Anticommutators of three-fermion operators for the Hubbard model on a graph of five sites and six bonds

The number of electrons is free. H is the hopping below for each spin, plus U(n↑ − ½)(n↓ − ½) on each site. Enclose the lowest eigenvalue E₀ for
  (a) the hopping (−3c₁†c₂ − 3c₁†c₃ − c₂†c₃ − c₂†c₄ − c₃†c₄ − 2c₄†c₅ + h.c.), with U = 8, 8, 8, 16, 16 site by site
  (b) the hopping (−2c₁†c₂ − 2c₁†c₃ − 3c₂†c₃ − 2c₂†c₄ − 2c₃†c₄ − 4c₄†c₅ + h.c.), with U = 8
  (c) the hopping (−3c₁†c₂ − 3c₁†c₃ − c₂†c₃ − 3c₂†c₄ − 3c₃†c₄ − 2c₄†c₅ + h.c.), with U = 24
  (d) the hopping (−3c₁†c₂ − 3c₁†c₃ − c₂†c₃ − 2c₂†c₄ − 2c₃†c₄ − 3c₄†c₅ + h.c.), with U = 16, 32, 32, 16, 16 site by site

Bounds are rounded outwards (lower ones down, upper ones up). Percentages come from the rounded numbers as printed.

(a) For the annihilator χ of one site and spin, let ζ = 2n − 1 for the opposite spin there. Let η be (U/8)ζχ plus each neighbour's annihilator times a share of that bond's hopping. Then η†η + ηη† is the number r², the sum of the squared coefficients. With A = rχ + η and B = rχ − η, A†A + BB† = 2r(r + K), where K is the site's shares of the bonds plus half its interaction. So K ≥ −r. Take
  at c₁, η = ζc₁ − 2c₂ − 2c₃, r² = 1 + 4 + 4 = 9
  at c₂, η = ζc₂ − c₁ − (1/2)c₃ − (1/2)c₄, r² = 1 + 1 + 1/4 + 1/4 = 5/2
  at c₃, η = ζc₃ − c₁ − (1/2)c₂ − (1/2)c₄, r² = 1 + 1 + 1/4 + 1/4 = 5/2
  at c₄, η = 2ζc₄ − (1/2)c₂ − (1/2)c₃ − c₅, r² = 4 + 1/4 + 1/4 + 1 = 11/2
  at c₅, η = 2ζc₅ − c₄, r² = 4 + 1 = 5
Each bond's two shares add up to its hopping, so H is the sum of the K over sites and spins, and E₀ ≥ −2(3 + √10/2 + √10/2 + √22/2 + √5) = −6 − 2√5 − 2√10 − √22 ≥ −21.4872.

For an upper bound, use a product of dimers, between which hopping has mean 0. A dimer with hopping t and repulsions U and U′ has the ground-state energy −√(4t² + (U + U′)²/16), and a lone electron has −U/4. Take the dimers 1–2 and 4–5, and one electron on each remaining site. Then E₀ ≤ −√(36 + 16) − √(16 + 64) − 2 = −2 − 4√5 − 2√13 ≤ −18.1553.

Hence −21.4872 ≤ E₀ ≤ −18.1553, a gap of 80% of the trial energy's depth below the level of separate atoms (at −14). Numerically (uncertified) E₀ ≈ −19.8812, so the upper bound has 52% of the slack.

(b) Take
  at c₁, η = ζc₁ − c₂ − c₃, r² = 1 + 1 + 1 = 3
  at c₂, η = ζc₂ − c₁ − (3/2)c₃ − c₄, r² = 1 + 1 + 9/4 + 1 = 21/4
  at c₃, η = ζc₃ − c₁ − (3/2)c₂ − c₄, r² = 1 + 1 + 9/4 + 1 = 21/4
  at c₄, η = ζc₄ − c₂ − c₃ − (5/2)c₅, r² = 1 + 1 + 1 + 25/4 = 37/4
  at c₅, η = ζc₅ − (3/2)c₄, r² = 1 + 9/4 = 13/4
So E₀ ≥ −2(√3 + √21/2 + √21/2 + √37/2 + √13/2) = −2√3 − √13 − 2√21 − √37 ≥ −22.3176.

Take the dimers 2–3 and 4–5, and one electron on each remaining site. Then E₀ ≤ −√(36 + 16) − √(64 + 16) − 2 = −2 − 4√5 − 2√13 ≤ −18.1553.

Hence −22.3176 ≤ E₀ ≤ −18.1553, a gap of 51% of the trial energy's depth below the level of separate atoms (at −10). Numerically E₀ ≈ −19.8082, so the lower bound has 60% of the slack.

(c) Take
  at c₁, η = 3ζc₁ − (3/2)c₂ − (3/2)c₃, r² = 9 + 9/4 + 9/4 = 27/2
  at c₂, η = 3ζc₂ − (3/2)c₁ − (1/2)c₃ − (3/2)c₄, r² = 9 + 9/4 + 1/4 + 9/4 = 55/4
  at c₃, η = 3ζc₃ − (3/2)c₁ − (1/2)c₂ − (3/2)c₄, r² = 9 + 9/4 + 1/4 + 9/4 = 55/4
  at c₄, η = 3ζc₄ − (3/2)c₂ − (3/2)c₃ − c₅, r² = 9 + 9/4 + 9/4 + 1 = 29/2
  at c₅, η = 3ζc₅ − c₄, r² = 9 + 1 = 10
So E₀ ≥ −2(3√6/2 + √55/2 + √55/2 + √58/2 + √10) = −3√6 − 2√10 − 2√55 − √58 ≥ −36.1212.

Take the dimers 1–2 and 3–4, and one electron on each remaining site. Then E₀ ≤ −√(36 + 144) − √(36 + 144) − 6 = −6 − 12√5 ≤ −32.8328.

Hence −36.1212 ≤ E₀ ≤ −32.8328, a gap of 116% of the trial energy's depth below the level of separate atoms (at −30). Numerically E₀ ≈ −34.2034, so the lower bound has 58% of the slack.

(d) Take
  at c₁, η = 2ζc₁ − c₂ − c₃, r² = 4 + 1 + 1 = 6
  at c₂, η = 4ζc₂ − 2c₁ − (1/2)c₃ − (3/2)c₄, r² = 16 + 4 + 1/4 + 9/4 = 45/2
  at c₃, η = 4ζc₃ − 2c₁ − (1/2)c₂ − (3/2)c₄, r² = 16 + 4 + 1/4 + 9/4 = 45/2
  at c₄, η = 2ζc₄ − (1/2)c₂ − (1/2)c₃ − (3/2)c₅, r² = 4 + 1/4 + 1/4 + 9/4 = 27/4
  at c₅, η = 2ζc₅ − (3/2)c₄, r² = 4 + 9/4 = 25/4
So E₀ ≥ −2(√6 + 3√10/2 + 3√10/2 + 3√3/2 + 5/2) = −5 − 3√3 − 2√6 − 6√10 ≥ −34.0688.

Take the dimers 1–2 and 4–5, and one electron on each remaining site. Then E₀ ≤ −√(36 + 144) − √(36 + 64) − 8 = −18 − 6√5 ≤ −31.4164.

Hence −34.0688 ≤ E₀ ≤ −31.4164, a gap of 78% of the trial energy's depth below the level of separate atoms (at −28). Numerically E₀ ≈ −32.5137, so the lower bound has 59% of the slack.